The Neumann gap of a polyomino of 15 squares

· · · · A · ·
· · B · C · ·
· · D E F G H
I J K L M N ·
O · · · · · ·

With ∂ψ/∂n = 0 on the boundary of these 15 unit squares, the continuum −∇² has λ₁ = 0. Bound λ₂. Where does the comparison with a graph lose?

Bounds are rounded outwards (lower ones down, upper ones up). Widths come from the printed bounds.

Let m be the mean of ψ on a square. Over adjacent pairs, Σ(m − m′)² ≤ ∫|∇ψ|², and the variance within the squares is at most ∫|∇ψ|²/π². Adding the variances between and within them gives 1/λ₂ ≤ 1/a + 1/π², where a is the gap of the squares' graph Laplacian.

Dropping KL, LM and MN leaves a tree. Join every pair of squares by its path. By Cauchy–Schwarz, 15/a is at most the largest total length of the paths through one link.

link | smaller side | sizes | each side's summed distances to it | total length
DE | BDIJKO | 6, 9 | 11, 17 | 6×9 + 9×11 + 6×17 = 255
EF | ACFGHMN | 7, 8 | 9, 18 | 7×8 + 8×9 + 7×18 = 254
DK | IJKO | 4, 11 | 6, 27 | 4×11 + 11×6 + 4×27 = 218
JK | IJO | 3, 12 | 3, 38 | 3×12 + 12×3 + 3×38 = 186
FG | GHN | 3, 12 | 2, 30 | 3×12 + 12×2 + 3×30 = 150
IJ | IO | 2, 13 | 1, 50 | 2×13 + 13×1 + 2×50 = 139
CF | AC | 2, 13 | 1, 32 | 2×13 + 13×1 + 2×32 = 103
IO | O | 1, 14 | 0, 63 | 14 + 63 = 77
AC | A | 1, 14 | 0, 45 | 14 + 45 = 59
GH | H | 1, 14 | 0, 43 | 14 + 43 = 57
GN | N | 1, 14 | 0, 43 | 14 + 43 = 57
BD | B | 1, 14 | 0, 36 | 14 + 36 = 50
FM | M | 1, 14 | 0, 34 | 14 + 34 = 48
EL | L | 1, 14 | 0, 33 | 14 + 33 = 47

So a ≥ 1/17 and λ₂ ≥ 0.0584. The full Laplacian has the diagonal (1, 1, 2, 3, 3, 4, 3, 1, 2, 2, 3, 3, 3, 2, 1). With 0.149 taken off it, the pivots are 0.851, 0.851, 0.676, 1.68, 2.25, 1.93, 2.33, 0.422, 1.85, 1.31, 1.28, 0.831, −0.798, 6.21, 0.0024. Only M's is negative, so a > 0.149 and λ₂ ≥ 0.146. From above, try a bilinear ψ with these corner values:

  ·   ·   ·   · −12 −13   ·   ·
  ·   ·   3   3 −12 −11   ·   ·
  ·   ·   3   2  −7 −10 −12 −13
 22  19   9   2  −4  −9 −11 −13
 23  20  11   3  −4  −8 −10   ·
 23  24   ·   ·   ·   ·   ·   ·

Summed from A to O, ∫|∇ψ|² = (10 + 4 + 76 + 186 + 360 + 124 + 30 + 16 + 60 + 556 + 352 + 256 + 124 + 30 + 46)/6 = 1115/3, ∫ψ² = (5188 + 274 + 3634 + 660 + 288 + 2086 + 3984 + 5410 + 15906 + 8110 + 1582 + 148 + 1468 + 3264 + 18244)/36 = 35123/18 and ∫ψ = 3/4. Without its mean, ψ gives λ₂ ≤ 0.191. On triangles of diameter h, Crouzeix–Raviart elements with Liu's correction, and conforming linear ones, give these lower and upper bounds:

h | edges | lower | upper | width/upper | time
1 | 103 | 0.160 | 0.191 | 16% | 6 ms
1/2 | 386 | 0.168 | 0.180 | 6.7% | 20 ms
1/4 | 1492 | 0.1713 | 0.1761 | 2.7% | 30 ms
1/8 | 5864 | 0.1727 | 0.1746 | 1.1% | 0.2 s (also bounding λ₃ to λ₆)

Test each step on an accurate normalized trial state, of energy 0.1736 (uncertified). Its Σ(m − m′)² is 0.150, which is 86% of that energy. Its means carry 98.7% of the norm, and their Rayleigh quotient on the graph is 0.152, against a ≈ 0.150. The largest jumps in m are 0.20 at JK, 0.15 at KL, 0.15 at IJ and 0.12 at EF.